Error bounds on the N–S spin correlation in NS⁺

NS⁺ has a bond of 1.43 Å, with z pointing from N to S. Ĥ is the Coulomb Hamiltonian of 10 electrons (12 more are frozen) in 8 orbitals: 5σ² 6σ² 7σ² 2π⁴ of Hartree–Fock (RHF) in cc-pVTZ, and the 3 virtual combinations closest to the STO-3G space. Its rounded integrals define a finite-basis problem, not the continuum one. Energies are in mEh, with totals counted from E(RHF) = −451.622 Eh. The Fock levels are 5σ −1612 (58% on N), 6σ −1115 (66% on S), 7σ −893 (68% on N), 2π −848 (55% on S), 3π −214 (54% on N) and 8σ 241 (60% on S). Percentages are uncertified weights of orbitals on atoms and, below, of vectors in excitations i → a of the RHF determinant (only the largest are listed).

ψ is the lowest of 328 ¹A₁ states (in C₂v), and A is the N–S spin correlation, the scalar product of the valence spins on the two atoms. Operators are projected on these states. Atomic orbitals are the valence STO-3G functions, projected on the active orbitals and Löwdin-orthogonalized. Enclose ⟨A⟩ in ψ from the means E, a and standard deviations σ, Δ of Ĥ, A in trial states φ: Ritz vectors in the Hartree–Fock determinant's Krylov spaces. A sharp floor under the second level may be used. Bounds are rounded outwards. Widths are taken from the printed bounds; other table entries, intermediate steps and diagnostics use unrounded values.

As an exception, ratios quoted in the text come from the printed numbers. Bounds on sin θ are rounded up, and the worst-case cos θ down.

On the ¹A₁ states, verified factorizations give A₋ = −3.75 ≤ A ≤ A₊ = 0. The determinant's Δ² = 0.981² is 48% 2π² → 3π², 26% 5σ 2π → 3π 8σ and 11% 7σ 2π → 3π 8σ, and its σ² = 475² is 40% 2π² → 3π², 23% 7σ 2π → 3π 8σ and 16% 5σ 2π → 3π 8σ. The second ¹A₁ level (94% 2π → 3π), rounded down, is β = 158. A verified Cholesky factorization of Ĥ − β plus a rank-one term proves that only ψ lies below it (this step needs the whole matrix, and is not timed below).

Write ψ = φ cos θ + χ sin θ, with χ ⊥ φ. Any admixture of levels above β adds to the spread of φ's energy, so (Temple, Eckart) tan θ ≤ σ/(β − E), which for Krylov 2 is 212.5/(158 + 115.0): at worst, sin θ = 0.615 and cos θ = 0.7885. If B ⪰ 0 has mean b in φ, Cauchy–Schwarz gives ⟨B⟩ ≥ ⟨ψ|B|φ⟩²/b ≥ (b cos θ − Δ sin θ)²/b for a positive bracket (Weinhold). Here a = −1.273 and Δ = 1.068. For B = A + 3.75 the bracket is 2.477×0.7885 − 1.068×0.615 = 1.296, so ⟨A⟩ ≥ −3.75 + 1.296²/2.477 ≈ −3.1. For B = 0 − A the bracket is 1.273×0.7885 − 1.068×0.615 = 0.347, so ⟨A⟩ ≤ 0 − 0.347²/1.273 ≈ −0.09.

The same steps for each trial state, with the milliseconds taken to find it, give:
φ | dimension | ms | E | σ | a | Δ | sin θ ≤ | lower | upper
RHF | 1 | <0.1 | 0.0 | 475 | −1.103 | 0.981 | 0.949 | A₋ | A₊
Krylov 2 | 2 | 0.5 | −115.0 | 212 | −1.273 | 1.07 | 0.615 | −3.07 | −0.09
Krylov 4 | 4 | 0.7 | −138.4 | 59.0 | −1.379 | 1.13 | 0.196 | −1.89 | −0.93
Krylov 6 | 6 | 0.9 | −140.5 | 20.6 | −1.442 | 1.15 | 0.0688 | −1.61 | −1.28
Krylov 8 | 8 | 1 | −140.9 | 7.61 | −1.469 | 1.16 | 0.0255 | −1.53 | −1.40
Krylov 12 | 12 | 1 | −140.9 | 0.394 | −1.4740 | 1.16 | 0.00132 | −1.4771 | −1.4709
Krylov 16 | 16 | 2 | −140.9 | 0.0290 | −1.47393 | 1.16 | 9.72×10⁻⁵ | −1.47416 | −1.47370

The RHF value, −1.102586, is first excluded by Krylov 6, and Krylov 16 proves that correlation in this space lowers ⟨A⟩ by 0.37111 to 0.37158. ⟨A⟩ is negative, as Krylov 2 is the first to prove. The width at Krylov 16 is 0.12% of 0.371, the distance from RHF's −1.103 to the uncertified true −1.474.

Diagonalization (uncertified) gives E₀ = −140.89 and ⟨A⟩ = −1.473931, and locates the slack. For some of the trial states, the table compares the bound on sin θ that an exact E₀ would allow with the true value, and then shows what the error χ is made of and how much it changes ⟨A⟩:
φ | E − E₀ | Eckart's √((E − E₀)/(β − E₀)) | true sin θ | χ | unsigned cosine of χ and (A − a)φ | linear term, sin 2θ ⟨χ, Aφ⟩ | ⟨A⟩ − a
Krylov 2 | 26 | 0.30 | 0.16 | 70% doubles | 0.58 | −0.19 | −0.20
Krylov 4 | 2.5 | 0.091 | 0.059 | 79% doubles | 0.70 | −0.094 | −0.095
Krylov 6 | 0.34 | 0.034 | 0.023 | 79% doubles | 0.61 | −0.032 | −0.032
Krylov 8 | 0.034 | 0.011 | 0.0060 | 68% doubles | 0.37 | −0.0051 | −0.0051
Krylov 12 | 0.00011 | 0.00061 | 0.00037 | 56% doubles | 0.047 | 4.1×10⁻⁵ | 4.1×10⁻⁵

At Krylov 4, the bound on sin θ is 3.3 times the truth: it allows for an error only 299 above E₀, while the root-mean-square excitation is 996.

With Krylov 16's sin θ ≤ 9.72×10⁻⁵, other observables are bounded too:
observable | range | RHF | a | Δ | lower | upper
valence population of N, the number of electrons in its atomic orbitals | [2, 8] | 5.0226 | 5.04005 | 0.870 | 5.03988 | 5.04023
N–S midpoint density, the density of all electrons halfway between those nuclei (in a₀⁻³) | [0.004, 0.379] | 0.3731 | 0.370072 | 0.0413 | 0.370063 | 0.370080

Varying N–S, with new orbitals, Krylov 16 gives:
N–S | β − E | σ | sin θ ≤ | range | a | Δ | lower | upper
1.20 Å | 419 | 0.00639 | 1.53×10⁻⁵ | [−3.75, 0] | −1.349661 | 1.10 | −1.349695 | −1.349627
1.43 Å | 299 | 0.0290 | 9.72×10⁻⁵ | [−3.75, 0] | −1.47393 | 1.16 | −1.47416 | −1.47370
1.70 Å | 205 | 0.157 | 0.000767 | [−3.75, 0] | −1.6973 | 1.23 | −1.6993 | −1.6954
1.90 Å | 162 | 0.782 | 0.00482 | [−3.75, 0] | −1.972 | 1.29 | −1.985 | −1.959
2.30 Å | 118 | 10.4 | 0.0878 | [−3.75, 0] | −2.80 | 1.18 | −3.01 | −2.57

So ⟨A⟩ falls at each step from 1.20 Å to 2.30 Å.